Beyond T2 with three-electron density matrices: formaldoxime (H₂CNOH) with its H1–C–N–O dihedral at 55°, (6e, 6o)

The model geometry is planar Cs, with these bond lengths in Å: C–N 1.26; N–O 1.39; C–H1 1.09; C–H2 1.08; O–H3 0.97. Angles: O–N–C 116°, H1–C–N 124°, H2–C–N 116°, H3–O–N 105°. Dihedrals: O–N–C–H1 0°, H3–O–N–C 180°. From there the two halves turn rigidly about C–N, until the dihedral H1–C–N–O is 55°. H is the Coulomb Hamiltonian of 6 electrons in the 6 natural orbitals of a singlet CASSCF/cc-pVDZ solution, with 9 inner orbitals kept full. This finite model is defined by its integrals in double precision, and its lower bounds say nothing about the continuum.

Orbitals (main atomic weights):
1: σ(C–N); N 2p 52%, C 2p 31%
2: σ(N–O); O 2p 54%, N 2p 39%
3: π(C–N); N 2p 51%, C 2p 45%
4: π*(C–N); C 2p 49%, N 2p 42%
5: σ*(N–O); N 2p 41%, O 2p 32%
6: σ*(C–N); N 2p 30%, C 2p 29%, C 2s 23%

The determinant Φ with occupations |222000⟩ lies at −168.7921 hartree. E is H's lowest singlet eigenvalue, in millihartree (mEh) from there, and −E will be called the correlation energy. How much of the gap that the two-electron conditions leave do the four three-electron conditions close, and which of them matter?

Energy bounds are rounded outwards (lower ones down, upper ones up). The gaps and percentages that follow come from the printed numbers.

⟨H⟩ is linear in the one- and two-electron density matrices (the moments), so its minimum under conditions that every state obeys is a lower bound, here certified in interval arithmetic. The minimizing moments are called the optimum. With annihilators a, occupations n = a†a and their total N, ⟨B†B⟩ ≥ 0 for any linear combination B of monomials aa (D), a†a† (Q) or a†a (G). For aaa (T1) or a†aa (T2), the three-electron terms cancel in ⟨B†B + BB†⟩ ≥ 0. The moments are spin-invariant, and obey the sum rules ⟨X(N − 6)⟩ = ⟨XS_z⟩ = 0 for X = 1 or a†a.

Full CI (175 singlet functions) gives a state Ψ with the leading weights |222000⟩ 0.924, |220200⟩ 0.040, |202020⟩ 0.012, |121101⟩ 0.0081, |211110⟩ 0.0035, |022002⟩ 0.0030. Ψ proves E ≤ −107.5091 and is numerically exact, so a lower bound's gap to that is its own slack. With two-electron moments alone:
conditions | E ≥ | gap | gap over −E | seconds
DQG | −113.73 | 6.2209 | 5.8% | 0.2
DQG+T1 | −109.161 | 1.6519 | 1.5% | 0.4
DQG+T1+T2 | −107.737 | 0.2279 | 0.21% | 1.9

T1 and T2 each ask only that a sum of two squares be positive. With three-electron moments as further unknowns, each square can be held positive alone: ⟨B†B⟩ ≥ 0 for B of type aaa (D3) and a†a†a† (Q3), which add up to T1, and a†aa (E3) and a†a†a (F3), which add up to T2. The sum rules, now also with X = a†a†aa, tie the 20 electron triples to the 15 pairs. The unknowns grow from 372 to 3,067, and the new conditions are matrices of these sizes.
operators | size
D3, Q3, spin 1/2 | 70
D3, Q3, spin 3/2 | 20
E3, F3, spin 1/2 | 216
E3, F3, spin 3/2 | 90

Each line below adds some of them to DQG+T1+T2. An eigenvalue is the least value of a condition's mean square over B with coefficients of norm 1, and the last column has those below −10⁻⁵ of the conditions left out, at the optimum found. That optimum is uncertified. Its three-electron moments do not enter ⟨H⟩ and need not be unique, so one violated inequality can sometimes be mended at no cost, even where the whole condition cannot.
added | E ≥ | gap over −E | share of the DQG+T1+T2 gap closed | seconds | eigenvalues
D3 and Q3 | −107.737 | 0.21% | 0% | 45 | E3 −0.0022, F3 −0.0024
E3 | −107.5273 | 0.017% | 92% | 41 | Q3 −0.00019, F3 −0.00027
F3 | −107.5337 | 0.023% | 89% | 43 | D3 −0.00017, E3 −0.00024
E3 and F3 | −107.5130 | 0.0036% | 98% | 52 | –
all four | −107.5128 | 0.0034% | 98% | 48 | –

With D3 and Q3, the optimum violates F3, for example on orbitals 1 [σ(C–N)], 2 [σ(N–O)], 3 [π(C–N)], 4 [π*(C–N)], 5 [σ*(N–O)] and 6 [σ*(C–N)]. Take B₁ = a†₄↑a†₆↑a₄↓, B₂ = a†₅↑a†₆↑a₅↓, B₃ = a†₃↑a†₄↑a₁↓ and B₄ = a†₁↑a†₂↑a₅↓.
rounded mean of | Ψ | optimum
B₁†B₁ = (1−n₄↑)n₄↓(1−n₆↑) = n₄↓ − n₄↑n₄↓ − n₄↓n₆↑ + n₄↑n₄↓n₆↑ | 0.00443 | 0.00423
B₂†B₂ = (1−n₅↑)n₅↓(1−n₆↑) | 0.00372 | 0.00380
B₃†B₃ = n₁↓(1−n₃↑)(1−n₄↑) | 0.00144 | 0.00144
B₄†B₄ = (1−n₁↑)(1−n₂↑)n₅↓ | 0.00017 | 0.00010
B₁†B₂ = (1−n₆↑)a†₄↓a†₅↑a₅↓a₄↑ | −0.00334 | −0.00340
B₁†B₃ = −(1−n₄↑)a†₃↑a†₄↓a₆↑a₁↓ | 0.00040 | 0.00043
B₁†B₄ = a†₄↓a₆↑a₄↑a†₁↑a†₂↑a₅↓ = −a†₁↑a†₂↑a†₄↓a₆↑a₅↓a₄↑ | −0.00006 | 0.00013
B₂†B₃ = a†₅↓a₆↑a₅↑a†₃↑a†₄↑a₁↓ = a†₃↑a†₄↑a†₅↓a₆↑a₅↑a₁↓ | 0.00001 | 0.00000
B₂†B₄ = n₅↓a†₁↑a†₂↑a₆↑a₅↑ | 0.00031 | 0.00025
B₃†B₄ = a†₁↓a₄↑a₃↑a†₁↑a†₂↑a₅↓ = −a†₁↑a†₁↓a†₂↑a₅↓a₄↑a₃↑ | −0.00001 | −0.00021
For B = B₁ + B₂ − B₃ − 3B₄, the last column gives ⟨B†B⟩ = 0.00423 + 0.00380 + 0.00144 + 9×0.00010 − 2×0.00340 − 2×0.00043 − 6×0.00013 − 2×0.00000 − 6×0.00025 − 6×0.00021 = −0.00083, against 0.00206 in Ψ. T2 lets this pass, because the optimum's ⟨BB†⟩ is about 8.7, which makes up for it. Imposing this 4×4 block alone gains next to nothing.

The optima can be compared with Ψ. In this selection, n with no arrow counts both spins, and S is an orbital's spin.
rounded mean of | Ψ | all four | DQG+T1+T2 | DQG
n₁ | 1.981 | 1.981 | 1.980 | 1.978
n₂ | 1.963 | 1.963 | 1.962 | 1.960
n₃ | 1.901 | 1.901 | 1.901 | 1.890
n₄ | 0.100 | 0.100 | 0.100 | 0.111
n₅ | 0.036 | 0.036 | 0.036 | 0.039
n₆ | 0.019 | 0.019 | 0.019 | 0.021
a†₄↑a†₄↓a₃↓a₃↑ | −0.198 | −0.198 | −0.198 | −0.212
a†₅↑a†₅↓a₂↓a₂↑ | −0.111 | −0.111 | −0.112 | −0.119
a†₆↑a†₆↓a₁↓a₁↑ | −0.058 | −0.058 | −0.059 | −0.066
S₃·S₄ | −0.006 | −0.006 | −0.006 | −0.004
S₁·S₆ | −0.006 | −0.006 | −0.006 | −0.006

So −107.5128 ≤ E ≤ −107.5091. The three-electron conditions divide the gap by about 0.2279/0.0037 = 62, for 25 times the run time.